At which order in the interaction does each density-matrix bound fail? H₂BPH⁻, (6e, 6o)

The model geometry is planar Cs, with these bond lengths in Å: B–P 1.82; B–H1 1.23; B–H2 1.22; P–H3 1.44. Angles: H1–B–P 119°, H2–B–P 125°, H3–P–B 99°. Dihedral: H1–B–P–H3 180°. H is the Coulomb Hamiltonian of 6 electrons in the 6 active orbitals of a ¹A′ CASSCF/cc-pVDZ solution, with 9 inner orbitals (8 a′, 1 a″) kept full. The orbitals listed are the canonical Hartree–Fock orbitals of this H. This finite model is defined by its integrals in double precision, and its lower bounds say nothing about the continuum.

Orbitals (Cs labels; main atomic weights):
1 (a′): σ(B–H1, P–H3); H1 1s 33%, B 2p 25%, P 3p 16%
2 (a′): σ(B–H1, P–H3); H3 1s 37%, P 3p 28%, H1 1s 20%
3 (a″): π(B–P); P 3p 71%, B 2p 28%
4 (a″): π*(B–P); B 2p 67%, P 3p 28%
5 (a′): σ*(P–H3); H3 1s 42%, P 3p 38%
6 (a′): σ*(B–H1); H1 1s 39%, B 2p 27%, B 2s 19%

The determinant Φ with occupations |222000⟩ lies at −367.1526 hartree. E is H's lowest singlet eigenvalue, in millihartree (mEh) from there, and −E will be called the correlation energy. Now let F be Φ's Fock operator and H(λ) = F + λ(H − F), with integrals again in double precision. E(λ) is its lowest singlet eigenvalue minus ⟨Φ|H(λ)|Φ⟩. How do the lower bounds on E(λ)/λ² depend on λ?

Energy bounds are rounded outwards (lower ones down, upper ones up). The gaps and percentages that follow come from the printed numbers, and are rounded up where marked ≤.

⟨H⟩ is linear in the one- and two-electron density matrices (the moments), so its minimum under conditions that every state obeys is a lower bound, here certified in interval arithmetic. The minimizing moments are called the optimum. With annihilators a, occupations n = a†a and their total N, ⟨B†B⟩ ≥ 0 for any linear combination B of monomials aa (D), a†a† (Q) or a†a (G). For aaa (T1) or a†aa (T2), the three-electron terms cancel in ⟨B†B + BB†⟩ ≥ 0. The moments are spin-invariant, and obey the sum rules ⟨X(N − 6)⟩ = ⟨XS_z⟩ = 0 for X = 1 or a†a.

The orbital energies are −343, −260, −70, 373, 721, 882 mEh. As λ → 0, E/λ² tends to the MP2 energy. In it, moving electrons i,j → a,b gives −c(x² + y² − xy)/Δ, with the repulsion integrals x = (i,a|j,b) and y = (i,b|j,a), the rise Δ in orbital energies, and c = 1, 2 or 4 orderings of the indices. The largest terms are:
3,3 → 4,4: (3,4|3,4) = 81, so −81²/886 = −7.4
2,2 → 5,5: (2,5|2,5) = 93, so −93²/1962 = −4.4
1,1 → 6,6: (1,6|1,6) = 86, so −86²/2450 = −3.0
1,2 → 5,6: (1,5|2,6) = −39 and (1,6|2,5) = −36, so −4×(39² + 36² − 39×36)/2206 = −2.6
1,2 → 5,5: (1,5|2,5) = −51, so −2×51²/2045 = −2.5
1,2 → 6,6: (1,6|2,6) = 54, so −2×54²/2367 = −2.5
2,2 → 6,6: (2,6|2,6) = 53, so −53²/2284 = −1.2
From unrounded integrals, all terms add up to −27.01 (uncertified).

Bounds on E/λ², from above by the numerically exact full-CI state Ψ, with each gap as a share of that correlation energy. Pauli caps each spin orbital at one electron, and – was not solved.
λ | weight of Φ | upper | D+Pauli | DQ | DG | DQG | DQG+T1 | DQG+T1+T2
1/32 | 0.99998 | −27.3371 | −27550 (100679%) | −67.2 (146%) | −29.63 (8.4%) | −29.102 (6.5%) | −27.4483 (0.41%) | –
1/16 | 0.99993 | −27.6706 | −13951 (50318%) | −67.2 (143%) | −30.00 (8.4%) | −29.461 (6.5%) | −27.7815 (0.40%) | –
1/8 | 0.9997 | −28.3637 | −7161 (25147%) | −67.5 (138%) | −30.78 (8.5%) | −30.210 (6.5%) | −28.4744 (0.39%) | −28.3638 (≤ 0.00036%)
1/4 | 0.9986 | −29.8647 | −3786 (12577%) | −68.1 (128%) | −32.45 (8.7%) | −31.840 (6.6%) | −29.9777 (0.38%) | −29.8650 (0.0010%)
1/2 | 0.9930 | −33.4297 | −2123 (6251%) | −70.1 (110%) | −36.47 (9.1%) | −35.74 (6.9%) | −33.5612 (0.39%) | −33.4316 (0.0057%)
1 | 0.947 | −44.2079 | −1273 (2780%) | −82.3 (86%) | −48.75 (10%) | −47.60 (7.7%) | −44.483 (0.62%) | −44.2296 (0.049%)
2 | 0.246 | −108.1336 | −920 (751%) | −595 (450%) | −119.61 (11%) | −114.00 (5.4%) | −108.827 (0.64%) | −108.3018 (0.16%)
−1/2 | 0.9969 | −22.7171 | −2087 (9087%) | −70.8 (212%) | −24.596 (8.3%) | −24.231 (6.7%) | −22.8545 (0.60%) | −22.7179 (0.0035%)
−1 | 0.991 | −19.6285 | −1197 (5998%) | −81.6 (316%) | −21.334 (8.7%) | −21.083 (7.4%) | −19.8162 (0.96%) | −19.6322 (0.019%)
seconds at λ = 1 | – | – | 0.02 | 0.03 | 0.03 | 0.04 | 0.08 | 0.4

If a gap in E goes as λᵖ, then doubling λ multiplies the gap in E/λ² by 2ᵖ⁻².
conditions | λ | p
D+Pauli | 1/32 to 1/16 | 2 + log₂(13923.3294/27522.6629) = 1.0
DQ | 1/32 to 1/16 | 2 + log₂(39.5294/39.8629) = 2.0
DG | 1/32 to 1/16 | 2 + log₂(2.3294/2.2929) = 2.0
DQG | 1/32 to 1/16 | 2 + log₂(1.7904/1.7649) = 2.0
DQG+T1 | 1/32 to 1/16 | 2 + log₂(0.1109/0.1112) = 2.0
DQG+T1+T2 | 1/2 to 1 | 2 + log₂(0.0217/0.0019) = 5.5
To judge by these couplings: D+Pauli fails already at first order; DQ, DG, DQG and DQG+T1 get the second-order (MP2) term wrong; DQG+T1+T2 has an error that falls much faster than λ².

An eigenvalue is the least value of a condition's mean square over B with coefficients of norm 1. These are uncertified, like the moments below (– if above −10⁻⁵).
λ | 1/8 | 1/4 | 1/2 | 1 | 2 | −1/2 | −1
G at the DQ optimum | −0.0020 | −0.0080 | −0.030 | −0.21 | −2.0 | −0.040 | −0.13
T1 at the DQG optimum | −0.00003 | −0.00012 | −0.00061 | −0.0048 | −0.088 | −0.00041 | −0.0015
T2 at the DQG optimum | −0.00004 | −0.00019 | −0.00095 | −0.0068 | −0.13 | −0.00054 | −0.0023

At λ = 1/4, the DQ optimum violates G, for example on orbital 3 [π(B–P)]. For B = a†₃↑a₃↓, B†B = (1−n₃↑)n₃↓ = n₃↓ − n₃↑n₃↓ has the rounded mean 0.0000 in Ψ, but −0.0007 in that optimum.

At λ = 1/4, the DQG optimum violates T1, for example on orbitals 1 [σ(B–H1, P–H3)], 3 [π(B–P)] and 4 [π*(B–P)]. Take B₁ = a₄↓a₃↑a₁↑ and B₂ = a₄↑a₃↑a₁↓ (braces are anticommutators).
rounded mean of | Ψ | DQG
{B₁†, B₁} = n₁↑n₃↑n₄↓ + (1−n₁↑)(1−n₃↑)(1−n₄↓) = 1 − n₁↑ − n₃↑ − n₄↓ + n₁↑n₃↑ + n₁↑n₄↓ + n₃↑n₄↓ | 0.000020 | 0.000021
{B₂†, B₂} = n₁↓n₃↑n₄↑ + (1−n₁↓)(1−n₃↑)(1−n₄↑) | 0.000010 | −0.000009
{B₁†, B₂} = [n₃↑ + (1−n₃↑)]a†₁↑a†₄↓a₄↑a₁↓ = a†₁↑a†₄↓a₄↑a₁↓ | 0.000007 | 0.000039
The last column's −0.000009 for B₂ is already impossible, and the cross term makes it worse. For B = B₁ − B₂, ⟨B†B + BB†⟩ = 0.000021 − 0.000009 − 2×0.000039 = −0.000066, against 0.000016 in Ψ.

At λ = 2, the DQ optimum violates G, for example on orbitals 3 [π(B–P)] and 4 [π*(B–P)]. For B = a†₄↑a₃↑, B†B = n₃↑(1−n₄↑) = n₃↑ − n₃↑n₄↑ has the mean 0.406 in Ψ, but −0.500 in that optimum.

At λ = 2, the DQG optimum violates T1, for example on orbitals 3 [π(B–P)] and 4 [π*(B–P)]. For B = a₄↑a₃↓a₃↑, {B†, B} = n₃↑n₃↓n₄↑ + (1−n₃↑)(1−n₃↓)(1−n₄↑) = 1 − n₃↑ − n₃↓ − n₄↑ + n₃↑n₃↓ + n₃↑n₄↑ + n₃↓n₄↑ has the rounded mean 0.000 in Ψ, but −0.035 in that optimum.

At λ = −1, the DG optimum violates Q, for example on orbitals 1 [σ(B–H1, P–H3)], 3 [π(B–P)] and 4 [π*(B–P)]. Take B₁ = a†₄↑a†₄↓, B₂ = a†₃↑a†₃↓ and B₃ = a†₁↑a†₁↓.
rounded mean of | Ψ | DG
B₁†B₁ = (1−n₄↑)(1−n₄↓) = 1 − n₄↑ − n₄↓ + n₄↑n₄↓ | 0.9953 | 0.9943
B₂†B₂ = (1−n₃↑)(1−n₃↓) = 1 − n₃↑ − n₃↓ + n₃↑n₃↓ | 0.0040 | 0.0043
B₃†B₃ = (1−n₁↑)(1−n₁↓) = 1 − n₁↑ − n₁↓ + n₁↑n₁↓ | 0.0012 | 0.0014
B₁†B₂ = a₄↓a₄↑a†₃↑a†₃↓ = a†₃↑a†₃↓a₄↓a₄↑ | 0.0625 | 0.0646
B₁†B₃ = a₄↓a₄↑a†₁↑a†₁↓ = a†₁↑a†₁↓a₄↓a₄↑ | 0.0097 | 0.0201
B₂†B₃ = a₃↓a₃↑a†₁↑a†₁↓ = a†₁↑a†₁↓a₃↓a₃↑ | 0.0008 | −0.0002
For B = B₁ − 10B₂ − 8B₃, the last column gives ⟨B†B⟩ = 0.9943 + 100×0.0043 + 64×0.0014 − 20×0.0646 − 16×0.0201 − 160×0.0002 = −0.1317, against 0.1949 in Ψ.

The DQ gap is 8.4 times the DG gap with repulsion (λ = 1), and 36 times it with attraction (λ = −1).